Cutting a C₁₄H₁₄ hydrocarbon with one hexagon into fragments: lower bounds in the extended Hubbard model

The molecule is C₁₄H₁₄, with the SMILES C=CC(=C)C=C1C=CC=C(C=C)C1=C. Its 14 carbons, numbered in that order, have one π orbital each, and the 14 bonds are 1–2–3–4, 5–6–…–12, 13–14, 3–5, 6–13 and 10–13. The Hamiltonian is H = −t Σ hᵢⱼ + U Σ nᵢ↑nᵢ↓ + V Σ (nᵢ − 1)(nⱼ − 1), where hᵢⱼ = Σσ (c†ᵢσ cⱼσ + h.c.) hops along a bond. Here t = 1, U = 4 and V = 1 on the bonds, so energies are in units of t.

We bound E₀, the lowest energy of this finite lattice model with 14 π electrons, using interacting pieces of at most six atoms.

Bounds are rounded outwards (lower ones down, upper ones up). Gaps and percentages come from the printed numbers.

From above, the best determinant found, which breaks spin symmetry with |n↑ − n↓| up to 0.83, gives −7.978 and a matrix-product state of bond dimension 200 gives E₀ ≤ −9.372, with a hopping energy of −14.7. For a lower bound, put xᵢ = nᵢ − 1 and qᵢ = xᵢ²/2. Since Σxᵢ = 0, the on-site terms equal 4Σqᵢ. If H is cut into pieces, E₀ is at least the sum of their lowest eigenvalues, each taken over all electron numbers N and spins S (Anderson's bound).

Start with the bonds. Each term is shared equally among those of the 14 pieces that contain it. Like pieces share a row.

piece | how many | N, S | energy ≥
−h₁₂ + 4q₁ + 2q₂ + x₁x₂ | 2 | 2, 0 | −1.2361
−h₂₃ + 2q₂ + (4/3)q₃ + x₂x₃ | 6 | 2, 0 | −1.6943
−h₃₄ + (4/3)q₃ + 4q₄ + x₃x₄ | 2 | 2, 0 | −1.3334
−h₆,₁₃ + (4/3)(q₆ + q₁₃) + x₆x₁₃ | 2 | 2, 0 | −1.8403
−h₇₈ + 2(q₇ + q₈) + x₇x₈ | 2 | 2, 0 | −1.5616

So E₀ ≥ −2×1.2361 − 6×1.6943 − 2×1.3334 − 2×1.8403 − 2×1.5616 = −22.1086. The pieces' ground states disagree: ⟨q₁₃⟩ is 0.154 in {13, 14} but 0.229 in {10, 13} (the trial state has 0.152). Moving a little of a term to the piece where it contributes the higher energy raises the sum.

The next table tunes the shares, then adds a free-electron piece that spans the whole graph (its minimum is −Σ|one-electron levels|), and then lets overlapping pieces trade terms Sᵢ·Sⱼ, xᵢxⱼ and longer hops that cancel in the sum. A piece that lies inside a larger one is dropped. A linking piece is a bond that those rings miss, with its neighbours if that makes at most six.

pieces | how many | atoms in each | equal | tuned | free piece | trades | gap/hopping energy | seconds
bonds | 14 | 2 | −22.11 | −21.87 | −15.04 | −15.04 | 39% | 2.6
stars (an atom and its neighbours) | 10 | 3–4 | −12.60 | −10.68 | −10.68 | −10.62 | 8.5% | 3.7
connected triples | 18 | 3 | −14.28 | −12.36 | −11.96 | −11.90 | 17% | 5.7
hexagons with linking pieces | 6 | 4–6 | −11.92 | −10.11 | −10.11 | −9.99 | 4.2% | 13
connected sets of four | 26 | 4 | −14.13 | −10.56 | −10.56 | −10.30 | 6.3% | 20
bonds with all their neighbours | 10 | 4–6 | −12.43 | −10.27 | −10.27 | −9.98 | 4.1% | 22

For the bonds with all their neighbours, the three steps remove 71%, 0% and 9% of the equal shares' gap.

Here is a whole certificate on the hexagons with linking pieces, with the shares from the column “tuned” rounded. A piece's slack is its mean in the trial state less its bound.

piece | copies | N, S | energy ≥ | slack
−h₁₂ − 0.84h₂₃ − 0.57h₃₄ − 0.48h₃₅ + 4q₁ + 4.03q₂ + 2.71q₃ + 2.53q₄ − 0.23q₅ + x₁x₂ + 0.96x₂x₃ + 0.92x₃x₄ + 0.06x₃x₅ | 1 | 4, 0 or 6, 0 | −2.116 | 0.041
−0.16h₂₃ − 0.43h₃₄ − 0.47h₃₅ − 0.13h₅₆ − 0.03q₂ + 1.23q₃ + 1.47q₄ + 1.76q₅ + 0.07q₆ + 0.04x₂x₃ + 0.08x₃x₄ + 0.28x₃x₅ + 0.41x₅x₆ | 1 | 5, 1/2 | −0.840 | 0.085
−0.05h₃₅ − 0.87h₅₆ − 0.6h₆₇ − 0.51h₆,₁₃ + 0.06q₃ + 2.47q₅ + 3.96q₆ + 0.17q₇ + 0.09q₁₃ + 0.66x₃x₅ + 0.59x₅x₆ + 0.56(x₆x₇ + x₆x₁₃) | 1 | 5, 1/2 | −1.452 | 0.225
−0.4h₆₇ + 0.03h₆,₁₃ − (h₇₈ + h₈₉) − 0.57h₉,₁₀ − 0.06h₁₀,₁₃ − 0.08q₆ + 3.83q₇ + 4q₈ + 3.62q₉ + 0.46q₁₀ − 0.01q₁₃ + 0.44x₆x₇ − 0.02x₆x₁₃ + x₇x₈ + x₈x₉ + 0.36x₉x₁₀ + 0.08x₁₀x₁₃ | 1 | 6, 0 | −2.201 | 0.135
−0.52h₆,₁₃ − 0.59h₁₀,₁₃ − h₁₃,₁₄ + 0.05q₆ + 0.03q₁₀ + 3.86q₁₃ + 4q₁₄ + 0.46x₆x₁₃ + 0.34x₁₀x₁₃ + x₁₃x₁₄ | 1 | 4, 1 | −1.479 | 0.108
−0.43h₉,₁₀ − (h₁₀,₁₁ + h₁₁,₁₂) − 0.35h₁₀,₁₃ + 0.38q₉ + 3.51q₁₀ + 4(q₁₁ + q₁₂) + 0.06q₁₃ + 0.64x₉x₁₀ + x₁₀x₁₁ + x₁₁x₁₂ + 0.58x₁₀x₁₃ | 1 | 4, 0 or 6, 0 | −2.025 | 0.146

So E₀ ≥ −2.116 − 0.840 − 1.452 − 2.201 − 1.479 − 2.025 = −10.113. The slacks add up to 0.740, which is this certificate's gap up to rounding, and 30% of that lies in the piece on {3, 5, 6, 7, 13}. The best entry in the table of all the cuts gives −9.98 ≤ E₀ ≤ −9.372.